From density inequalities to an energy bound: Tl¹⁴⁺

The thallium ion Tl¹⁴⁺ has 67 electrons and a fixed nucleus, with H = Σᵢ(−½∇ᵢ² − 81/rᵢ) + W (continuum, nonrelativistic, atomic units), where W sums 1/rᵢⱼ over 2211 pairs. A state with density ρ has kinetic energy T ≥ K∫ρ^(5/3) with K = 2.235 (Lieb–Thirring, with Frank, Hundertmark, Jex and Nam's constant), and ⟨W⟩ ≥ D(ρ) − C∫ρ^(4/3) with C = 1.68 (Lieb–Oxford), where D is the Hartree energy. Use them to bound Tl¹⁴⁺'s lowest energy E.

Bounds are rounded outwards (lower ones down, upper ones up). Gaps and percentages come from the printed numbers.

The Hartree–Fock determinant [Kr] 4d¹⁰ 4f¹⁴ 5s² 5p⁵ ²P° gives E ≤ −18900. It has T = 18901 against K∫ρ^(5/3) = 14032, and a repulsion 343 below its Hartree energy against the allowance C∫ρ^(4/3) = 749 (ρ spherically averaged). So Lieb–Thirring gives away 4869, or 26% of T, and Lieb–Oxford 406.

Without W, Lieb–Thirring gives E ≥ −1.471 × 81² × 67^(1/3) ≥ −39199, where the exact shells give −81²(2/2 + 8/8 + 18/18 + 32/32 + 7/50) ≥ −27163. To keep W, use D(ρ) ≥ ∫Vρ − D(σ), which drops D(ρ − σ) ≥ 0. Here σ is a sum of Gaussians of charges q and radii a, with the potential V = Σq erf(r/a)/r. Then E ≥ 67μ − D(σ) + ∫min[Kρ^(5/3) − Cρ^(4/3) − (81/r − V + μ)ρ], minimized over ρ at each point. With (q, a) = (1.3, 0.0082), (7.9, 0.039), (23.5, 0.13), (33.9, 0.37) and μ = −15, E ≥ −28956. That is still 1793 below the bare shells.

Instead, apply Lieb–Thirring only to a share ε of T, just to tame the concave term, and keep the rest exact. As f(ρ) = εKρ^(5/3) − Cρ^(4/3) ≥ −C²ρ/(4εK), that costs about εT + 67C²/(4εK) = 18901ε + 21.2/ε, which suggests ε ≈ 0.033. The full bound is best at ε = 0.033, which leaves 67 electrons in h = −0.4835∇² − 81/r + V − C²/(0.132K), a shift of about 9.57. Then (q, a) = (1.3, 0.011), (5.3, 0.042), (16, 0.12), (32.4, 0.34), (12, 0.71) gives D(σ) ≤ 6929.85 (the unrounded sum of self-energies near 61.3, 267, 851, 1232, 80.9 and cross terms near 179, 195, 140, 24.8, 753, 566, 101, 1622, 301, 557) and, per electron, the lower bounds 1s² −2915.41, 2s² −501.81, 2p⁶ −482.60, 3s² −132.04, 3p⁶ −123.15, 3d¹⁰ −106.78, 4s² −42.81, 4p⁶ −39.01, 4d¹⁰ −32.09, 4f¹⁴ −22.78, 5s² −21.83, 5p⁵ −20.49, so E ≥ −12906.43 − 6929.85 ≥ −19837.

A better line under f is a tangent to its convex envelope g, taken at the local value of σ: f(ρ) ≥ g(σ) + g′(σ)(ρ − σ). For ε = 0.047, g = f above ρ = (C/(2εK))³ = 511, where the determinant has about 18 electrons. Now h = −0.4765∇² − 81/r + V + g′(σ), with (q, a) = (0.18, 0.0056), (1.2, 0.013), (5.4, 0.044), (15.6, 0.12), (32.2, 0.33), (12.6, 0.71). The tables give its terms at a few radii (adding V's parts as rounded), and then its filled levels beside the unscreened ones.

r | σ | V | g′(σ)
0.01 | 74500 | 18 + 87 + 136 + 146 + 110 + 20 = 517 | 216
0.03 | 9320 | 6 + 40 + 120 + 144 + 110 + 20 = 440 | 30.4
0.1 | 1030 | 2 + 12 + 54 + 119 + 107 + 20 = 314 | −4.77
0.3 | 78.8 | 0.6 + 4.0 + 18.0 + 52.0 + 86.0 + 18.9 = 179.5 | −6.72
1 | 0.886 | 0.2 + 1.2 + 5.4 + 15.6 + 32.2 + 12.0 = 66.6 | −6.72

subshell | electrons | −81²/(1.906n²) | determinant's orbital energy | level ≥
1s | 2 | −3442 | −2862 | −2807.48
2s | 2 | −861 | −495 | −488.09
2p | 6 | −861 | −476 | −471.34
3s | 2 | −382 | −127 | −127.37
3p | 6 | −382 | −118 | −119.35
3d | 10 | −382 | −102 | −104.41
4s | 2 | −215 | −36.8 | −39.54
4p | 6 | −215 | −32.9 | −35.96
4d | 10 | −215 | −25.6 | −29.30
4f | 14 | −215 | −15.7 | −20.06
5s | 2 | −138 | −13.6 | −18.87
5p | 5 | −138 | −12.0 | −17.58

With D(σ) ≤ 6992.67 (the unrounded sum of self-energies near 2.31, 44.2, 264, 809, 1253, 89.2 and cross terms near 17.2, 24.7, 26.4, 19.8, 3.60, 159, 175, 132, 24.0, 744, 589, 108, 1614, 308, 585) and ∫[σg′(σ) − g(σ)] ≤ 242.07, E ≥ −12428.44 − 6992.67 − 242.07 ≥ −19664. Other shares, with σ refitted, give:

ε | constant shift: E ≥ | tangent: E ≥ | gain
0.01 | −20865 | −20862 | 3
0.02 | −19998 | −19961 | 37
0.09 | −20633 | −19798 | 835
0.2 | −23308 | −20381 | 2927

Evaluating each step in the determinant splits the gap (uncertified):

step | constant, ε = 0.033 | tangent, ε = 0.047
Lieb–Oxford | 406 | 406
Lieb–Thirring on εT | 161 | 229
replacing f by a line | 355 | 118
D(ρ − σ) | 1 | 2
the rest (orbital relaxation, mesh and rounding) | 14 | 9

The pointwise, constant and tangent bounds miss the determinant by 53%, 5.0% and 4.0% of its energy. In the last, Lieb–Oxford causes 53% of the gap. The bound −19664 closes 91% of the bare shells' gap. Onsager's smearing, which needs no share of T, gives the best bound, E ≥ −19231. The pointwise, constant and tangent bounds took 0.7, 1 and 7 seconds, but the constant one started from the σ of Onsager's bound, which took 8.